Barta's bound for the Heisenberg model on a 20-site fragment of the simple cubic lattice

For 20 spins 1/2, H = Σ Sᵢ·Sⱼ over 35 bonds: 1–3, 2–3, 3–4, 3–5, 3–9, 4–6, 4–10, 5–6, 5–7, 5–11, 6–8, 6–12, 7–8, 7–13, 8–14, 9–10, 9–11, 9–15, 10–12, 10–16, 11–12, 11–13, 11–17, 12–14, 12–18, 13–14, 13–19, 14–20, 15–16, 15–17, 16–18, 17–18, 17–19, 18–20, 19–20. Bound the lowest energy E with total Sᶻ = 1, and the step from E to the lowest energy with Sᶻ = 2.

Bounds are rounded outwards (lower ones down, upper ones up) unless marked “about”. Errors and the step's range come from the printed bounds.

Rotating the sublattice {3,6,7,10,11,14,15,18,19} by π about z (Marshall) makes every exchange element −1/2, so E ≥ min Hψ/ψ for any ψ > 0 on the 167,960 configurations with 9 spins down. By Lieb–Mattis the ground state has spin (11 − 9)/2 = 1, so E is its energy. If a counts antiparallel bonds, ψ = 1 has Hψ/ψ = 8.75 − a. As a is at most 35 and averages 35×2×9×11/(20×19) = 693/38, −26.25 ≤ E ≤ −9.486.

Take ψ = tᵃ with t = 1.24. Exchanging an antiparallel bond's spins adds −½t^(the change in a) to the diagonal energy. The worst configuration at 13 of the 26 values of a:
a | configurations | down spins of the worst | Hψ/ψ
35 | 1 | {3,6,7,10,11,14,15,18,19} | −8.75 − ½(5t⁻⁴ + 14t⁻⁵ + 5t⁻⁶ + 10t⁻⁷ + t⁻⁸) ≥ −14.082
31 | 20 | {3,5,8,9,12,13,16,17,20} | −6.75 − ½(t² + 2 + 2t⁻² + 4t⁻³ + 3t⁻⁴ + 12t⁻⁵ + 2t⁻⁶ + 4t⁻⁷ + t⁻⁸) ≥ −13.708
29 | 45 | {3,5,8,10,11,14,15,18,19} | −5.75 − ½(t² + 2t + 1 + 4t⁻² + 5t⁻³ + 3t⁻⁴ + 11t⁻⁵ + 2t⁻⁶) ≥ −13.657
27 | 263 | {3,6,7,10,12,14,15,18,19} | −4.75 − ½(t⁸ + 4t⁻² + 14t⁻³ + 5t⁻⁴ + 2t⁻⁵ + t⁻⁶) ≥ −14.053
25 | 1435 | {3,6,7,9,12,14,15,18,19} | −3.75 − ½(t⁴ + 2t³ + t² + 1 + 3t⁻¹ + 6t⁻² + 9t⁻³ + 2t⁻⁴) ≥ −14.052
23 | 4850 | {3,5,8,9,11,13,16,17,20} | −2.75 − ½(t⁸ + 3t² + 2 + 4t⁻¹ + 2t⁻² + 8t⁻³ + 3t⁻⁴) ≥ −13.847
21 | 14,176 | {3,5,8,9,11,14,16,17,20} | −1.75 − ½(t⁴ + 2t³ + 4t² + 2t + 4 + 4t⁻¹ + t⁻² + 2t⁻³ + t⁻⁴) ≥ −13.828
19 | 23,509 | {3,4,5,9,11,13,14,16,20} | −0.75 − ½(t⁵ + t⁴ + 2t³ + 3t² + 6t + 2 + 2t⁻¹ + t⁻² + t⁻³) ≥ −13.725
17 | 22,763 | {3,5,8,9,11,14,15,17,20} | 0.25 − ½(t⁶ + 2t⁴ + 2t³ + 4t² + 4t + 4) ≥ −13.394
15 | 12,600 | {1,5,6,11,12,13,14,17,18} | 1.25 − ½(2t⁷ + 4t³ + t² + 8t) ≥ −12.800
13 | 3695 | {1,3,4,9…14} | 2.25 − ½(4t⁵ + 8t³ + t²) ≥ −12.009
11 | 575 | {3,5,7,9,11,13,15,17,19} | 3.25 − ½(t⁸ + 4t⁶ + 3t⁴ + t² + 2) ≥ −12.131
9 | 75 | {4,6,8,10,12,14,16,18,20} | 4.25 − ½(t⁸ + 5t⁶ + 3t⁴) ≥ −11.180
The other values of a give at least −13.871, so E ≥ −14.082. Raising t worsens the row a = 27, and lowering it a = 35. Numerically, those values of a hold 5.7% and 12% of the true state's weight.

For comparison, H is the sum of the stars of 3, 4 and 5 bonds around {3,6,7,10,11,14,15,18,19}, with the minima −(3 + 2)/4, −(4 + 2)/4 and −(5 + 2)/4, so E ≥ −3×1.25 − 4×1.5 − 2×1.75 = −13.25.

The eigenvector certifies −12.23434 ≤ E ≤ −12.23433. Barta's and Rayleigh's bounds, each optimized, with parameters counted after symmetry and errors relative to that upper end:
  tᵃ (1 parameter, 0.4 s): −14.055 (15%) and −11.688 (4.5%)
  a factor per bond and site (31 parameters, 2 s): −13.277 (8.5%) and −11.934 (2.5%)
  + pairs at distance 2 (64 parameters, 3 s): −13.209 (8.0%) and −12.049 (1.5%)
  + all pairs (99 parameters, 22 s): −12.965 (6.0%) and −12.100 (1.1%)
Rayleigh's best t is about 1.309, and at its unrounded value Barta's bound is about −17.4.

With 8 spins down, such functions give [−12.323, −11.532]. So by them alone the step lies between −12.323 + 12.1 = −0.223 and −11.532 + 12.965 = 1.433, which doesn't even show its sign. That sector's eigenvector certifies [−11.59013, −11.59012], and the two eigenvectors narrow the difference to [0.6442, 0.64422].